Order of two Bloch levels at Z in a tetragonal lattice with space group P4/mnc

A particle in the infinite continuum has H = −∇² + V, with

V = −1.5 C₁ + C₂
C₁ = cos x cos z + cos y cos z
C₂ = sin 2x sin y − sin x sin 2y

The coordinates are the phases bᵢ·r of the cell's reciprocal basis, so ∇² = ∂x² + ∂y² + 0.75∂z², with energies in units of ħ²b₁²/2m. Reciprocal vectors G = (h, j, l) have integer entries, and |G|² = h² + j² + 0.75l².

At Bloch vector k = (0, 0, 1/2), sector A is even under (x, y, z) → (x, y, −z), and odd under (−y, x, −z). Sector B is odd under (−x, −y, −z) and (y, −x, −z). Bound their lowest levels, E_A and E_B, and Δ = E_B − E_A.

Bounds are rounded outwards (lower ones down, upper ones up), and each term in a sum's upper bound is rounded up. Percentages, and bounds on Δ for this V, come from the printed numbers.

Term by term V ≥ −(1.5×2 + 1×2) = −5, and subdividing the cell proves V ≥ v = −3.01.

Sector A has symmetrized waves of kinetic energy 1.1875, 2.1875, 2.6875, …, of which seven are needed.

function | kinetic energy t | mean square
f₁ = cos x cos(z/2) − cos y cos(z/2) | 1.1875 | 1/2
f₂ = sin x sin y cos(z/2) | 2.1875 | 1/8
f₃ = cos 2x cos(z/2) − cos 2y cos(z/2) | 4.1875 | 1/2
f₄ = cos 2x cos(3z/2) − cos 2y cos(3z/2) | 5.6875 | 1/2
f₅ = sin 2x sin 2y cos(z/2) | 8.1875 | 1/8
f₆ = cos(3x + y) cos(z/2) − cos(x − 3y) cos(z/2) | 10.1875 | 1/2
f₇ = cos(3x − y) cos(z/2) − cos(x + 3y) cos(z/2) | 10.1875 | 1/2

C₁f₁ = (1/4) f₃ + (1/4) f₄
C₂f₁ = f₂ − f₅ − (1/4) f₆ + (1/4) f₇
Vf₁ = f₂ − 0.375 f₃ − 0.375 f₄ − f₅ − 0.25 f₆ + 0.25 f₇

So f₁ has energy θ = 1.1875, and squared couplings (after normalization) w₂ = 1²/4 = 0.25, w₃ = 0.375² = 0.140625, w₄ = 0.375² = 0.140625, w₅ = 1²/4 = 0.25, w₆ = 0.25² = 0.0625 and w₇ = 0.25² = 0.0625. Orthogonal to f₁, H ≥ t + v ≥ 2.1875 − 3.01 = −0.8225. By the Schur complement, any E below −0.8225 with Σ w/(t + v − E) ≤ θ − E is a lower bound. At E = −0.95 the sum is 0.25/0.1275 + 0.140625/2.1275 + 0.140625/3.6275 + 0.25/6.1275 + 0.125/8.1275 ≤ 1.961 + 0.067 + 0.039 + 0.041 + 0.016 = 2.124, and θ − E = 2.1375, so E_A ≥ −0.95. Temple's inequality gives nothing from f₁, since −0.8225, the bound on the sector's second level, doesn't exceed θ. V averages 0 in f₂, so f₁ + u f₂ has energy (1.1875 + 0.5 u + 0.546875 u²)/(1 + 0.25 u²), and u = −0.83 gives E_A ≤ 0.99.

Sector B starts at t = 0.1875, 1.1875, 1.6875, …, of which five are needed.

function | t | mean square
g₁ = sin(z/2) | 0.1875 | 1/2
g₂ = cos x sin(z/2) + cos y sin(z/2) | 1.1875 | 1/2
g₃ = cos x sin(3z/2) + cos y sin(3z/2) | 2.6875 | 1/2
g₄ = cos(2x + y) sin(z/2) + cos(x − 2y) sin(z/2) | 5.1875 | 1/2
g₅ = cos(2x − y) sin(z/2) + cos(x + 2y) sin(z/2) | 5.1875 | 1/2

C₁g₁ = −(1/2) g₂ + (1/2) g₃
C₂g₁ = −(1/2) g₄ + (1/2) g₅
Vg₁ = 0.75 g₂ − 0.75 g₃ − 0.5 g₄ + 0.5 g₅

Here θ = 0.1875, and w₂ = 0.75² = 0.5625, w₃ = 0.75² = 0.5625, w₄ = 0.5² = 0.25 and w₅ = 0.5² = 0.25. E must stay below 1.1875 − 3.01 = −1.8225. At E = −2.13 the sum is 0.5625/0.3075 + 0.5625/1.8075 + 0.5/4.3075 ≤ 1.830 + 0.312 + 0.117 = 2.259, and θ − E = 2.3175, so E_B ≥ −2.13. Temple fails, as −1.8225 ≤ θ. V averages 0 in g₂, so g₁ + u g₂ has energy (0.1875 + 1.5 u + 1.1875 u²)/(1 + u²), and u = −0.54 gives E_B ≤ −0.21.

So far −3.12 ≤ Δ ≤ 0.74, which leaves the order open. Now let P project on a sector's n functions of least kinetic energy, listed above or not. Ritz's upper bound ignores the rest. Schur's lower bound keeps the couplings to them, but lowers V to −3.01 among them. Aronszajn's lowers W = V + 3.01 ≥ 0 to WP(PWP)⁻¹PW, and also bounds the second level, which Temple's inequality needs.

sector | n | Ritz (upper) | Schur | Aronszajn | Temple | (upper − best lower)/splitting | time
A | 1 | 1.19 | −0.95 | −0.87 | no bound | 138% | 4 ms
A | 3 | 0.99 | 0.51 | 0.61 | no bound | 25% | 6 ms
A | 7 | 0.92 | 0.76 | 0.77 | 0.44 | 10% | 5 ms
A | 18 | 0.855 | 0.831 | 0.831 | 0.730 | 1.6% | 7 ms
A | 42 | 0.83885 | 0.83853 | 0.83853 | 0.83496 | 0.021% | 14 ms
A | 96 | 0.8385832 | 0.8385817 | 0.8385817 | 0.8385515 | 0.00010% | 31 ms
B | 1 | 0.19 | −2.13 | −1.91 | no bound | 141% | 6 ms
B | 3 | −0.28 | −1.31 | −1.09 | no bound | 54% | 5 ms
B | 7 | −0.57 | −0.72 | −0.70 | −1.02 | 8.7% | 6 ms
B | 16 | −0.6442 | −0.6548 | −0.6543 | −0.7094 | 0.68% | 7 ms
B | 36 | −0.65181 | −0.65214 | −0.65214 | −0.65551 | 0.022% | 10 ms
B | 83 | −0.6520825 | −0.6520854 | −0.6520854 | −0.6521409 | 0.00019% | 22 ms

Hence −1.4906686 ≤ Δ ≤ −1.4906642, and B is lower. Among all the levels at this k (uncertified), E_A is shared by bands 9 and 10 and E_B is shared by bands 1 and 2.

First-order perturbation theory gives Δ = −1. Second order gives 1.1875 − 0.25/1 − 0.140625/3 − 0.140625/4.5 − 0.25/7 − 0.125/9 ≈ 0.810 for A, which is provably too low, by about 1.9% of |Δ|. For B it gives 0.1875 − 0.5625/1 − 0.5625/2.5 − 0.5/5 ≈ −0.700, which is provably too low, by about 3.2% of |Δ|.

By Hellmann–Feynman, ⟨C⟩ is a level's slope in that term's amplitude. Every term has mean 0 in f₁ and g₁. The means in the converged states are uncertified, and the last column is proved.

term | mean in state A | in state B | Δ without the term
C₁ | 0.13 | 0.96 | [−0.841, −0.840]
C₂ | −0.47 | −0.08 | [−1.72, −1.71]